First stop band for sound in a laminate of five layers

Longitudinal waves cross an infinite laminate of period 1, obeying −(p u′)′ = λ w u with λ = (2πν)². Its layers have thicknesses d = 0.15, 0.15, 0.3, 0.25 and 0.15, moduli p = 20, 20, 20, 20 and 20, and densities w = 12, 3, 8, 3 and 1.5. Bound the frequencies ν₁ and ν₂ at the edges of the first gap.

Bounds are rounded outwards (lower ones down, upper ones up). Percentages come from the printed numbers, and those after “at least” are rounded down.

The edges are the two lowest antiperiodic eigenvalues λⱼ = 1/xⱼ, and by Hadamard's theorem the period's transfer matrix has (2 + tr T)/4 = Π(1 − λxⱼ). A layer with r = d/p, m = wd and φ² = λrm multiplies (u, pu′) by [[cos φ, r sin φ/φ], [−λm sin φ/φ, cos φ]]. The running product T is a power series with exact rational coefficients, shown here cut short and rounded:

through layer | r | m | T₁₁ | T₁₂ | T₂₁ | T₂₂
1 | 0.0075 | 1.8 | 1 − 0.00675λ + 7.5938×10⁻⁶λ² | 0.0075 − 1.6875×10⁻⁵λ | −1.8λ + 0.00405λ² | 1 − 0.00675λ + 7.5938×10⁻⁶λ²
2 | 0.0075 | 0.45 | 1 − 0.0219375λ + 5.7428×10⁻⁵λ² | 0.015 − 8.4375×10⁻⁵λ | −2.25λ + 0.010378λ² | 1 − 0.0118125λ + 2.8951×10⁻⁵λ²
3 | 0.015 | 2.4 | 1 − 0.0736875λ + 0.00086447λ² | 0.03 − 0.00062156λ | −4.65λ + 0.11793λ² | 1 − 0.0658125λ + 0.00071408λ²
4 | 0.0125 | 0.75 | 1 − 0.1365λ + 0.0027785λ² | 0.0425 − 0.0016044λ | −5.4λ + 0.19616λ² | 1 − 0.093λ + 0.0015276λ²
5 | 0.0075 | 0.225 | 1 − 0.17784λ + 0.0043764λ² | 0.05 − 0.0023398λ | −5.625λ + 0.23149λ² | 1 − 0.10341λ + 0.0019698λ²

The full, unrounded product has
(2 + tr T)/4 ≈ 1 − 0.0703125 λ + 0.001586548 λ² − 1.376888×10⁻⁵ λ³ + 6.303948×10⁻⁸ λ⁴ − 1.783163×10⁻¹⁰ λ⁵ + …

The xⱼ are the Green's operator's eigenvalues, all positive, and Newton's identities give its traces sₙ = Σ xⱼⁿ:
s₁ = Σr Σm/4 = 0.05×5.625/4 = 0.0703125
s₂ ≈ 0.0703125 s₁ − 0.001586548 × 2 ≈ 0.001770752
s₃ ≈ 0.0703125 s₂ − 0.001586548 s₁ + 1.376888×10⁻⁵ × 3 ≈ 5.425848×10⁻⁵
s₄ ≈ 0.0703125 s₃ − 0.001586548 s₂ + 1.376888×10⁻⁵ s₁ − 6.303948×10⁻⁸ × 4 ≈ 1.721633×10⁻⁶
s₅ ≈ 0.0703125 s₄ − 0.001586548 s₃ + 1.376888×10⁻⁵ s₂ − 6.303948×10⁻⁸ s₁ + 1.783163×10⁻¹⁰ × 5 ≈ 5.580903×10⁻⁸

Since x₁ ≤ s₁, ν₁ ≥ 0.600 (Lyapunov, Krein). The ratio sₙ/sₙ₋₁ bounds x₁ from below, being a weighted mean of the xⱼ. Likewise the roots of (s₃ − xs₂)(s₅ − xs₄) = (s₄ − xs₃)² are Ritz values, and bound x₁ and x₂ from below. From these s₂ to s₅, x² − 0.0517269x + 0.000612729 ≈ 0, so x₁ ≥ 0.033359 and x₂ ≥ 0.0183. Each leaves less of s₅ for the other: x₁⁵ + x₂⁵ ≤ s₅, with x₂ ≤ x₁, gives x₁ ≤ 0.035164 and x₂ ≤ 0.0271. The exact traces confirm all four. Without rounding, in terms of ν = 1/(2π√x), and ending at other traces, against a true gap of about 0.17316 (uncertified, from the roots of 2 + tr T):

last trace | ν₁ | ν₂ | share of the gap proved
1 | ≥ 0.600 | ≥ 0.848 | none
2 | [0.775, 1.003] | ≥ 0.922 | none
3 | [0.817, 0.910] | ≥ 0.927 | 9.82%
4 | [0.836, 0.891] | [0.938, 2.293] | 27.1%
5 | [0.848, 0.872] | [0.967, 1.175] | 54.9%
6 | [0.8568, 0.8601] | [1.013, 1.048] | 88.3%
7 | [0.85802, 0.85833] | [1.0285, 1.0334] | 98.3%
8 | [0.858138, 0.858167] | [1.03094, 1.03158] | 99.8%
9 | [0.8581490, 0.8581517] | [1.031259, 1.031345] | 99.97%

Nine traces take 25 ms and forbid 0.8581517 < ν < 1.031259, a band 18% as wide as its central frequency. By their upper bounds, the two edges supply at least 48% and 33% of s₁, and 75% and 24% of s₃. The travel time is Σ√(rm) ≈ 0.116 + 0.0581 + 0.190 + 0.0968 + 0.0411, so Bragg's condition gives ν ≈ 0.996, inside the gap.